A donor in a flat parabolic dot

The confinement has ω_x = 0.25 and ω_y = 2. In effective atomic units and without spin, H = ½p² + 0.03125x² + 2y² − 1/r. Enclose E, the lowest level with even parity under x → −x and odd parity under y → −y, in the 2D continuum.

Bounds, including intermediate ones, are rounded outwards (lower ones down, upper ones up), and each ε up to which W ≥ 0 is proved is rounded down. Gaps and percentages come from the printed numbers.

Expanded, H = H₀ − 1/r with H₀ = ½p² + 0.03125x² + 2y². Its normal modes have Ω = 0.25 along x; Ω = 2 along y, with one quantum of 2 for the odd parity. So its spectrum in the sector starts at E₀ = 3.125.

Dropping the harmonic terms leaves the Coulomb level n = 3/2, so E ≥ −2/9. Giving 0.165p² to the attraction puts its level n = 3/2 at −(2/9)/0.33. Then H₀ − 0.165p² starts at 3.125·√0.67 ≥ 2.557. Together, E ≥ 1.883. From above, the trial function r e^(−λr) with n, abs(m) = 3/2, 1 has ⟨H⟩ = 0.5λ² − (2/3)λ + (965/128)/λ², and λ = 2.2 gives E ≤ 2.511.

To prove E ≥ ε, show that H − ε has no negative eigenvalue. For a share t of the kinetic energy, write H − ε = [t(p² + λ²)/2 − 1/r] + W. The bracket is diagonal in the Sturmians, which are Coulomb functions with the common exponent λ and ⟨1/r⟩ = 1. Its entries are tλn − 1, with n = radial nodes + |m| + ½, so only the first few are negative. If W ≥ 0, then W ≥ WP(PWP)⁻¹PW for any projector P (Aronszajn), and with P on a few Sturmians that leaves a finite matrix. For one function φ, with w = ⟨s, Wφ⟩ on each Sturmian s, the determinant changes sign, so that one negative eigenvalue is lifted, if ⟨φ, Wφ⟩ + Σw²/(tλn − 1) < 0. Sturmians left out of a table have w = 0.

Take t = 0.233, λ = 2.5 and ε = 1.996. Then H₀ − 0.1165p² starts at 3.125·√0.767 ≥ 2.7368. That is at least ε + tλ²/2 = 2.724125, so W ≥ 0. For the single Sturmian φ with n, abs(m) = 3/2, 1,
  Wφ = [2.87625/r − 5.121 + 0.03125x² + 2y²]φ.
The table has each operator's element between s and φ at λ = 1. By scaling, w is their sum with the weights −5.121/2.5 = −2.0484, 0.03125/2.5³ = 0.002 and 2/2.5³ = 0.128, plus 2.87625 for s = φ.
s (n, abs(m)) | overlap | x² | y² | w | tλn − 1 | w²/(tλn − 1)
3/2, 1 | 3/2 | 15/8 | 45/8 | 0.5274 | −0.12625 | −2.203
5/2, 1 | −√3/2 | −15√3/8 | −45√3/8 | 0.5204 | 0.45625 | 0.5936
7/2, 1 | 0 | 15√6/16 | 45√6/16 | 0.8864 | 1.03875 | 0.7564
7/2, 3 | 0 | 21√10/16 | −21√10/16 | −0.5230 | 1.03875 | 0.2633
9/2, 1 | 0 | −3√10/16 | −9√10/16 | −0.2289 | 1.62125 | 0.03232
9/2, 3 | 0 | −3√70/16 | 3√70/16 | 0.1977 | 1.62125 | 0.02411
The last column and ⟨φ, Wφ⟩ = 0.5274 add up to −0.0059 < 0. That lifts the bracket's only negative entry, so E ≥ 1.996.

Now P takes all Sturmians with n ≤ N. The upper bound is Rayleigh–Ritz's in the same shells, with its own λ, and both are checked in interval arithmetic.
N | functions | λ | t | lower | upper | gap/binding | seconds, given λ
3/2 | 1 | 2.5 | 0.233 | 1.997 | 2.52 | 0.50 | 0.01
5/2 | 2 | 3.5 | 0.142 | 2.024 | 2.30 | 0.26 | 0.01
7/2 | 4 | 2.7 | 0.202 | 2.048 | 2.134 | 0.082 | 0.01
11/2 | 9 | 3 | 0.172 | 2.0695 | 2.0854 | 0.015 | 0.01
15/2 | 16 | 4 | 0.1094 | 2.0737 | 2.0772 | 0.0033 | 0.02
21/2 | 30 | 4 | 0.1092 | 2.07545 | 2.07578 | 3.1e-4 | 0.02
29/2 | 56 | 4 | 0.1092 | 2.0755672 | 2.0755829 | 1.5e-5 | 0.04
41/2 | 110 | 4 | 0.1092 | 2.07557418 | 2.07557458 | 3.8e-7 | 0.08
The binding energy obeys 1.04942542 ≤ E₀ − E ≤ 1.04942582, and relative gaps use its lower end. The earlier lower bounds fall short of the best upper one by 219% (free atom), 18% (shared kinetic energy) and 7.6% (one-function projection). For a host like InP (mass 0.08, permittivity 12.5) the energy unit is 13.9 meV, so this level lies about 14.6 meV below E₀.

Keeping only the lowest angular momenta, at N = 29/2 and the same λ, with t searched afresh:
max abs(m) | its weight in ψ at N = 41/2 (uncertified) | lower | upper
1 | 0.9179 | 2.042 | 2.24
3 | 0.0730 | 2.0704 | 2.103
5 | 0.0079 | 2.07460 | 2.0807
7 | 0.0010 | 2.07536 | 2.0766
9 | 1.4e-4 | 2.075527 | 2.07578

At N = 29/2 and λ = 4, a small t leaves more Sturmians with tλn < 1, and a large t makes W ≥ 0 fail sooner:
t | 1/(tλ) | W ≥ 0 is proved up to ε = | lower
0.01 | 25.0 | 3.029 | none found
0.03 | 8.33 | 2.837 | 2.07513
0.06 | 4.17 | 2.549 | 2.07545
0.1092 | 2.29 | 2.0758 | 2.0755672
0.21 | 1.19 | 1.097 | 1.097

The best Ritz function's moments (uncertified), with the first trial's in brackets, are ⟨1/r⟩ ≈ 1.20 (1.47), ⟨x²⟩ ≈ 0.624 (0.258) and ⟨y²⟩ ≈ 0.659 (0.775).

Other levels, bounded the same way:
sector | level | lower | upper | level − E ≥ | ≤
even in x, even in y | 1 | −1.7122 | −1.7119 | −3.7878 | −3.7874
odd in x, even in y | 1 | 0.7236 | 0.7237 | −1.3520 | −1.3518
odd in x, odd in y | 1 | 2.8351 | 2.8352 | 0.7595 | 0.7597

Varying a factor on the confining frequencies:
factor | E₀ | binding at least | at most
0.3 | 0.9375 | 0.6388 | 0.6389
0.7 | 2.1875 | 0.9022 | 0.9023
1 | 3.125 | 1.0494 | 1.0495
1.4 | 4.375 | 1.2134 | 1.2135